Concavity between exact solutions for a sextic potential in three dimensions

(a) A particle in three dimensions has H = −∇² + V with V = r⁶/4 + r⁴/2 − 21r²/4 (ħ²/2m = 1). E₀ is its lowest energy. Enclose E₀ using nearby potentials whose lowest states are known in closed form.
(b) As in (a), with V = 9r⁶/4 + 3r⁴/2 − 65r²/4.

Bounds, including those on roots, are rounded outwards (lower ones down, upper ones up). Gaps and percentages come from the rounded numbers as printed.

(a) The ground state has no node, so work among radial states. Here ∇²ψ = ψ″ + 2ψ′/r, with weight r².

Let λ be the coefficient of r² in V, here −21/4. The lowest level E(λ) is a minimum of linear functions, so it is concave. With φ = e^(−r⁴/8 − r²/4),
  Hφ = [(λ + 9/4)r² + 3/2]φ
  H(r²φ) = [(λ + 17/4)r⁴ + 7r²/2 − 6]φ
  H(r⁴φ) = [(λ + 25/4)r⁶ + 11r⁴/2 − 20r²]φ
  H(r⁶φ) = [(λ + 33/4)r⁸ + 15r⁶/2 − 42r⁴]φ
At λ = −2N − 9/4, H keeps polynomials of degree N in r², times φ. The N + 1 eigenfunctions so found have at most N nodes, so they are the lowest.

N = 0, λ = −9/4: E = 3/2.

N = 1, λ = −17/4: the matrix [[3/2, −6], [−2, 7/2]] has the characteristic polynomial E² − 5E − 27/4, with lowest root 5/2 − √13, between −1.1056 and −1.1055.

N = 2, λ = −25/4: the matrix [[3/2, −6, 0], [−4, 7/2, −20], [0, −2, 11/2]] has the characteristic polynomial (2E + 9)(4E² − 60E + 145)/8, with lowest root −9/2.

N = 3, λ = −33/4: the matrix [[3/2, −6, 0, 0], [−6, 7/2, −20, 0], [0, −4, 11/2, −42], [0, 0, −2, 15/2]] has the characteristic polynomial E⁴ − 18E³ − 177E²/2 + 2667E/2 + 6633/16, with lowest root between −8.7776 and −8.7775.

The chord from N = 1 to 2 lies under the curve, so E₀ ≥ (1/2)(−1.1056) + (1/2)(−4.5) ≥ −2.8028. The chord from N = 3 to 2, continued, lies over it: E₀ ≤ (3/2)(−4.5) − (1/2)(−8.7776) ≤ −2.3612. The chord from N = 0 to 1, continued, lies over it: E₀ ≤ (3/2)(−1.1055) − (1/2)(1.5) ≤ −2.4082.

A trial state does better. Take ψ = (1 + 4r²)φ with φ = e^(−r²), so that ψ′/φ = 6r − 8r³. Averaging over the normalized φ², ⟨rⁿ⁺²⟩/⟨rⁿ⟩ = (n + 3)/4, so ⟨r²⟩ = 3/4, ⟨r⁴⟩ = 15/16, ⟨r⁶⟩ = 105/64, ⟨r⁸⟩ = 945/256 and ⟨r¹⁰⟩ = 10395/1024. Then
  norm = ⟨16r⁴ + 8r² + 1⟩ = 15 + 6 + 1 = 22
  kinetic = ⟨64r⁶ − 96r⁴ + 36r²⟩ = 105 − 90 + 27 = 42
  potential = ⟨4r¹⁰ + 10r⁸ − 319r⁶/4 − 83r⁴/2 − 21r²/4⟩ = 10395/256 + 4725/128 − 33495/256 − 1245/32 − 63/16 = −12309/128
and E₀ ≤ (42 − 12309/128)/22 = −6933/2816 < −2.4620.

So −2.8028 ≤ E₀ ≤ −2.4620, a gap of 8.9% of the zero-point energy (3.81). Numerically (uncertified) E₀ ≈ −2.69480. On the same scale the lower bound misses it by 2.8%, and the upper bounds −2.3612, −2.4082 and −2.4620 by 8.8%, 7.5% and 6.1%.

(b) Let λ be the coefficient of r² in V, here −65/4. With φ = e^(−3r⁴/8 − r²/4),
  Hφ = [(λ + 29/4)r² + 3/2]φ
  H(r²φ) = [(λ + 53/4)r⁴ + 7r²/2 − 6]φ
  H(r⁴φ) = [(λ + 77/4)r⁶ + 11r⁴/2 − 20r²]φ
  H(r⁶φ) = [(λ + 101/4)r⁸ + 15r⁶/2 − 42r⁴]φ
At λ = −6N − 29/4, H keeps polynomials of degree N in r², times φ.

N = 0, λ = −29/4: E = 3/2.

N = 1, λ = −53/4: the matrix [[3/2, −6], [−6, 7/2]] has the characteristic polynomial E² − 5E − 123/4, with lowest root 5/2 − √37, between −3.5828 and −3.5827.

N = 2, λ = −77/4: the matrix [[3/2, −6, 0], [−12, 7/2, −20], [0, −6, 11/2]] has the characteristic polynomial E³ − 21E²/2 − 637E/4 + 4377/8, with lowest root between −10.2484 and −10.2483.

N = 3, λ = −101/4: the matrix [[3/2, −6, 0, 0], [−18, 7/2, −20, 0], [0, −12, 11/2, −42], [0, 0, −6, 15/2]] has the characteristic polynomial E⁴ − 18E³ − 977E²/2 + 9099E/2 + 303273/16, with lowest root between −18.5608 and −18.5607.

The chord from N = 1 to 2 lies under the curve, so E₀ ≥ (1/2)(−3.5828) + (1/2)(−10.2484) ≥ −6.9156. The chord from N = 3 to 2, continued, lies over it: E₀ ≤ (3/2)(−10.2483) − (1/2)(−18.5608) ≤ −6.092. The chord from N = 0 to 1, continued, lies over it: E₀ ≤ (3/2)(−3.5827) − (1/2)(1.5) ≤ −6.124.

A rough trial state does no better. Take ψ = (1 + 9r²)φ with φ = e^(−3r²/2), so that ψ′/φ = 15r − 27r³. Averaging over the normalized φ², ⟨rⁿ⁺²⟩/⟨rⁿ⟩ = (n + 3)/6, so ⟨r²⟩ = 1/2, ⟨r⁴⟩ = 5/12, ⟨r⁶⟩ = 35/72, ⟨r⁸⟩ = 35/48 and ⟨r¹⁰⟩ = 385/288. Then
  norm = ⟨81r⁴ + 18r² + 1⟩ = 135/4 + 9 + 1 = 175/4
  kinetic = ⟨729r⁶ − 810r⁴ + 225r²⟩ = 2835/8 − 675/2 + 225/2 = 1035/8
  potential = ⟨729r¹⁰/4 + 162r⁸ − 1287r⁶ − 291r⁴ − 65r²/4⟩ = 31185/128 + 945/8 − 5005/8 − 485/4 − 65/8 = −50335/128
and E₀ ≤ (1035/8 − 50335/128)/(175/4) = −193/32 < −6.0312.

So −6.9156 ≤ E₀ ≤ −6.1240, a gap of 11% of the zero-point energy (6.96). Numerically (uncertified) E₀ ≈ −6.70667. On the same scale the lower bound misses it by 3.0%, and the upper bounds −6.0920, −6.1240 and −6.0312 by 8.8%, 8.4% and 9.7%.